Exactly solvable pieces for the spin-1/2 Heisenberg model on a partly diamond-decorated trellis lattice, J = (1/2, 1/4, 1, 1/2)

Spins 1/2 sit on the infinite trellis lattice with each bond of one kind replaced by a bonded pair of sites, each joined to both its ends. Its 2D cell has six sites (A1, A2, B1 to B4), and A1(1,0) is A1 shifted by (1,0) cells. Each cell's 13 bonds form four symmetry classes:
class 1, J₁ = 1/2: A1–A1(1,0), A2–A2(1,0) (original bonds, making chains)
class 2, J₂ = 1/4: A1–B1, A1–B2, A1–B3, A1–B4, A2–B1(−1,0), A2–B2, A2–B3(−1,0), A2–B4 (making one-dimensional strands)
class 3, J₃ = 1: B1–B3, B2–B4 (making dimers)
class 4, J₄ = 1/2: A1–A2(0,1) (original bonds, making dimers)
H = Σ J Sᵢ·Sⱼ counts each bond once, with ħ = 1. Bound the ground-state energy per site, e.

Decimal bounds are rounded outwards (lower ones down, upper ones up). Gaps and percentages come from the printed numbers.

Let cₖ be the mean of ⟨S·S⟩ over class k. The classes have 1/3, 4/3, 1/3 and 1/6 bonds per site, so e = (1/6)c₁ + (1/3)c₂ + (1/3)c₃ + (1/12)c₄. An operator inequality on a small piece, averaged over its symmetry copies, constrains c₁, c₂, c₃ and c₄ in any state. Minimizing e under such constraints gives a lower bound. A piece's sites are numbered as listed, and a sum of spins shares its letter with its quantum number.

Single bonds allow −3/4 ≤ c₁, c₂, c₃, c₄ ≤ 1/4, so e ≥ −11/16, with the optimum c = (−3/4, −3/4, −3/4, −3/4).

Stars.
(a) On the two-arm star {B1, A1, B3}, K = S₂+S₃ and T = S₁+K give S₁·K = (1/2)T(T+1) − (1/2)K(K+1) − 3/8, with minimum −1 at (K, T) = (1, 1/2) (next 0 at (0, 1/2), then 1/2 at (1, 3/2)). Its bonds 1–2 (class 2) and 1–3 (class 3) give c₂ + c₃ ≥ −1, which the last optimum's −3/2 violates.
(b) On the three-arm star {A1, A1(1,0), A1(−1,0), A2(0,1)}, K = S₂+S₃+S₄ and T = S₁+K give S₁·K = (1/2)T(T+1) − (1/2)K(K+1) − 3/8, with minimum −5/4 at (K, T) = (3/2, 1) (next −3/4 at (1/2, 0), then 1/4 at (1/2, 1)). Its bonds 1–2, 1–3 (class 1) and 1–4 (class 4) give 2c₁ + c₄ ≥ −5/4, which the last optimum's −9/4 violates.
By (a) and (b), e = (1/3)(c₂ + c₃) + (1/12)(2c₁ + c₄) ≥ −1/3 − 5/48 = −7/16, now at c = (−1/4, −1/4, −3/4, −3/4).

Simplices.
(c) On the triangle {A1, B1, B3}, T = S₁+S₂+S₃ gives S₁·S₂ + S₁·S₃ + S₂·S₃ = (1/2)T(T+1) − 9/8, with minimum −3/4 at T = 1/2 (next 3/4 at 3/2). Its bonds 1–2, 1–3 (class 2) and 2–3 (class 3) give 2c₂ + c₃ ≥ −3/4, which the last optimum's −5/4 violates.
By c₃ ≥ −3/4, (b) and (c), e = (1/6)c₃ + (1/12)(2c₁ + c₄) + (1/6)(2c₂ + c₃) ≥ −1/8 − 5/48 − 1/8 = −17/48, now at c = (−1/4, 0, −3/4, −3/4).

Complete multipartite pieces.
(d) On the square {A1, A2, B2, B4} (opposite corners first), K = S₁+S₂, L = S₃+S₄ and T = K+L give K·L = (1/2)T(T+1) − (1/2)L(L+1) − (1/2)K(K+1), with minimum −2 at (K, L, T) = (1, 1, 0) (next −1 at (1, 1, 1)). Its four bonds of class 2 give 4c₂ ≥ −2, which the last optimum's 0 satisfies.
They gain nothing, as c = (−1/4, 0, −3/4, −3/4) still satisfies both inequalities kept for these pieces. The other is 2c₁ + 2c₄ ≥ −2, from equal weights on the square {A1, A2(1,1), A1(1,0), A2(0,1)} (opposite corners first).

Pieces with weighted inner bonds gain nothing, as c = (−1/4, 0, −3/4, −3/4) still satisfies all 26 inequalities kept for these pieces, which aren't listed here.

Trial states give upper bounds.
Point the spins in a plane, with A1 at 0°, A2 at 180°, B1 at 90°, B2 at 0°, B3 at 240°, B4 at 180°, and turn them by 180° and 0° per cell along the two axes. Then c₁ = (1/4)cos 180°, c₂ = (1/16)cos 0° + (1/16)cos 90° + (1/16)cos 120° + (1/16)cos 180°, c₃ = (1/8)cos 150° + (1/8)cos 180° and c₄ = (1/4)cos 180°, so e ≤ −0.1506.
Or isolate the bond {A1, A2(0,1)} and the bonds {B1, B3} and {B2, B4}, repeated in every cell. Rotation-averaged ground states make all other bonds vanish. So e ≤ (−3/8 − 2 × 3/4)/6 = −5/16 = −0.3125.

Each row keeps the pieces above it, except in the last column. Gaps run from the exact fractions above to the −5/16 of the product of pieces, relative to its magnitude.
pieces added | inequalities kept for these pieces (the strongest for each left side) | e ≥ | gap | e ≥ from these and single bonds
single bonds | 8 | −0.6875 | 120% | −0.6875
stars | 18 | −0.4375 | 40% | −0.4375
simplices | 1 | −0.3542 | 13% | −0.4375
complete multipartite pieces | 2 | −0.3542 | 13% | −0.5625
pieces with weighted inner bonds | 26 | −0.3542 | 13% | −0.3542
The last column also rests on:
  4c₁ + 8c₂ + 2c₃ + 2c₄ ≥ −4, from weights 2 (1–2, 1–3, 1–4, 1–5, 1–6, 1–7, 1–8) and 1 (5–6, 7–8) on the 8-site piece {A1, A1(1,0), A1(−1,0), A2(0,1), B1, B3, B2, B4}
  for simplices, e = (1/6)c₁ + (1/6)c₃ + (1/12)c₄ + (1/6)(2c₂ + c₃) ≥ −1/8 − 1/8 − 1/16 − 1/8 = −7/16
  for complete multipartite pieces, e = (1/12)c₁ + (1/3)c₃ + (1/12)(4c₂) + (1/24)(2c₁ + 2c₄) ≥ −1/16 − 1/4 − 1/6 − 1/12 = −9/16
  for pieces with weighted inner bonds, e = (1/4)c₃ + (1/24)(4c₁ + 8c₂ + 2c₃ + 2c₄) ≥ −3/16 − 1/6 = −17/48
Of the inequalities kept in all rows together, 41 aren't printed above, as no bound in the table needs them.

So −0.3542 ≤ e ≤ −0.3125. The product of pieces, with c = (0, 0, −3/4, −3/4), leaves slack 0 in c₃ ≥ −3/4, 1/2 in (b) and 0 in (c). Multiplied by 1/6, 1/12 and 1/6, that is 0%, 100% and 0% of the gap of 1/24. With e ≤ −5/16, single bonds and the lettered inequalities force c₁ ≤ 0.000; −0.125 ≤ c₂ ≤ 0.125; c₃ ≤ −0.500. Separable pairs have c₃ ≥ −1/4, so there are entangled bonds in class 3.

Varying J₁ alone also uses:
  2c₁ ≥ −1, from equal weights on the two-arm star {A1, A1(1,0), A1(−1,0)}
The bound is then a broken line:
J₁ | optimal c | e ≥
0 to 1/2 | (−1/4, 0, −3/4, −3/4) | −5/16 − (1/12)J₁
1/2 to 2 | (−1/2, 0, −3/4, −1/4) | −13/48 − (1/6)J₁